Energy bounds for the spin-½ XX chain with bonds from the substitution A → AB, B → AABA

An infinite chain has spins Sₙ of length ½ (ħ = 1). A bond of type A adds SˣₙSˣₙ₊₁ + SʸₙSʸₙ₊₁ to H, and one of type B adds 0.5 (SˣₙSˣₙ₊₁ + SʸₙSʸₙ₊₁). The letters are those of the infinite word that A → AB, B → AABA generates. Bound the ground-state energy per site, e.

Bounds are rounded outwards (lower ones down, upper ones up). Gaps come from the printed bounds.

The word begins ABAABAABABAABAABABAABAAB. The letter counts transform by [[1, 3], [1, 1]], with leading eigenvalue 1 + √3, so A and B have frequencies (3 − √3)/2 and (−1 + √3)/2. Counting longer words in the substituted ones gives theirs likewise. Share each term equally among the windows of three spins that hold it. H is the sum of the windows' operators, so e is at least the mean of their lowest levels.

bonds | frequency | operator | lowest level
AA | 2 − √3 | 0.5 (Sˣ₁Sˣ₂ + Sʸ₁Sʸ₂) + 0.5 (Sˣ₂Sˣ₃ + Sʸ₂Sʸ₃) | −√2/4 ≈ −0.3536
AB | (−1 + √3)/2 | 0.5 (Sˣ₁Sˣ₂ + Sʸ₁Sʸ₂) + 0.25 (Sˣ₂Sˣ₃ + Sʸ₂Sʸ₃) | −√5/8 ≈ −0.2795
BA | (−1 + √3)/2 | 0.25 (Sˣ₁Sˣ₂ + Sʸ₁Sʸ₂) + 0.5 (Sˣ₂Sˣ₃ + Sʸ₂Sʸ₃) | −√5/8 ≈ −0.2795

So e ≥ −0.2994.

On four spins equal shares give −0.3099. Shares may depend on the word, if they still add up along the chain. These optimized and rounded ones do better:

bonds | frequency | operator | lowest level
AAB | 2 − √3 | 0.5 (Sˣ₁Sˣ₂ + Sʸ₁Sʸ₂) + 0.75 (Sˣ₂Sˣ₃ + Sʸ₂Sʸ₃) + 0.25 (Sˣ₃Sˣ₄ + Sʸ₃Sʸ₄) | −3√2/8 ≈ −0.5303
ABA | (−1 + √3)/2 | 0 | 0
BAA | 2 − √3 | 0.25 (Sˣ₁Sˣ₂ + Sʸ₁Sʸ₂) + 0.5 (Sˣ₂Sˣ₃ + Sʸ₂Sʸ₃) + 0.25 (Sˣ₃Sˣ₄ + Sʸ₃Sʸ₄) | −√2/4 ≈ −0.3536
BAB | (−5 + 3√3)/2 | 0.25 (Sˣ₁Sˣ₂ + Sʸ₁Sʸ₂) + Sˣ₂Sˣ₃ + Sʸ₂Sʸ₃ + 0.25 (Sˣ₃Sˣ₄ + Sʸ₃Sʸ₄) | −√5/4 ≈ −0.5590

So e ≥ −0.2917.

On five spins equal shares give −0.2882. These optimized and rounded ones do better:

bonds | frequency | operator | lowest level
AABA | 2 − √3 | 0.25 (Sˣ₁Sˣ₂ + Sʸ₁Sʸ₂) + 0.35 (Sˣ₂Sˣ₃ + Sʸ₂Sʸ₃) + 0.2 (Sˣ₃Sˣ₄ + Sʸ₃Sʸ₄) + 0.1 (Sˣ₄Sˣ₅ + Sʸ₄Sʸ₅) | −0.3029
ABAA | 2 − √3 | 0.1 (Sˣ₁Sˣ₂ + Sʸ₁Sʸ₂) + 0.2 (Sˣ₂Sˣ₃ + Sʸ₂Sʸ₃) + 0.35 (Sˣ₃Sˣ₄ + Sʸ₃Sʸ₄) + 0.25 (Sˣ₄Sˣ₅ + Sʸ₄Sʸ₅) | −0.3029
ABAB | (−5 + 3√3)/2 | 0.1 (Sˣ₁Sˣ₂ + Sʸ₁Sʸ₂) + 0.15 (Sˣ₂Sˣ₃ + Sʸ₂Sʸ₃) + 0.4 (Sˣ₃Sˣ₄ + Sʸ₃Sʸ₄) + 0.1 (Sˣ₄Sˣ₅ + Sʸ₄Sʸ₅) | −(2 + √77)/40 ≈ −0.2694
BAAB | 2 − √3 | 0.05 (Sˣ₁Sˣ₂ + Sʸ₁Sʸ₂) + 0.3 (Sˣ₂Sˣ₃ + Sʸ₂Sʸ₃) + 0.3 (Sˣ₃Sˣ₄ + Sʸ₃Sʸ₄) + 0.05 (Sˣ₄Sˣ₅ + Sʸ₄Sʸ₅) | −(1 + √73)/40 ≈ −0.2386
BABA | (−5 + 3√3)/2 | 0.1 (Sˣ₁Sˣ₂ + Sʸ₁Sʸ₂) + 0.4 (Sˣ₂Sˣ₃ + Sʸ₂Sʸ₃) + 0.15 (Sˣ₃Sˣ₄ + Sʸ₃Sʸ₄) + 0.1 (Sˣ₄Sˣ₅ + Sʸ₄Sʸ₅) | −(2 + √77)/40 ≈ −0.2694

So e ≥ −0.2791.

From above, cut the chain into blocks in symmetrized ground states, so that cut bonds average to zero. For example, open blocks have ground energies −0.500 for A, −0.250 for B, −0.901 for AAB, −1.031 for ABA and −0.707 for BAB. Optimized cuts give e ≤ −0.216 for blocks of up to 2 spins, −0.240 for 4, −0.258 for 6, −0.262 for 8, −0.262 for 10, −0.2641 for 12 and −0.2648 for 14. With up to six, the main blocks are AABAA (80% of the spins) and A (20%). After 7 substitutions A and B become blocks of 896 and 1552 spins that tile the chain with the frequencies of A and B. On them, matrix-product states of bond dimension 16 have energies of at most −240.45 and −416.40, so the mean energy over the mean length gives e ≤ −0.2683.

In the optimized lower bounds below, each window may pass to the next any operator on their common spins, which can beat the shares printed above. A gap is the distance to −0.2683, as a fraction of |e| ≈ 0.2683.

spins | words | equal shares | gap | optimized | gap | time
3 | 3 | −0.2994 | 12% | −0.2994 | 12% | 0.1 s
4 | 4 | −0.3099 | 16% | −0.2917 | 8.7% | 0.2 s
5 | 5 | −0.2882 | 7.4% | −0.279 | 4.0% | 0.4 s
6 | 6 | −0.292 | 8.8% | −0.2765 | 3.1% | 1 s
7 | 7 | −0.283 | 5.5% | −0.2729 | 1.7% | 6 s

Hence −0.2729 ≤ e ≤ −0.2683. The lower bound comes from the optimized windows of seven spins in this table, by a separate certificate that is not printed.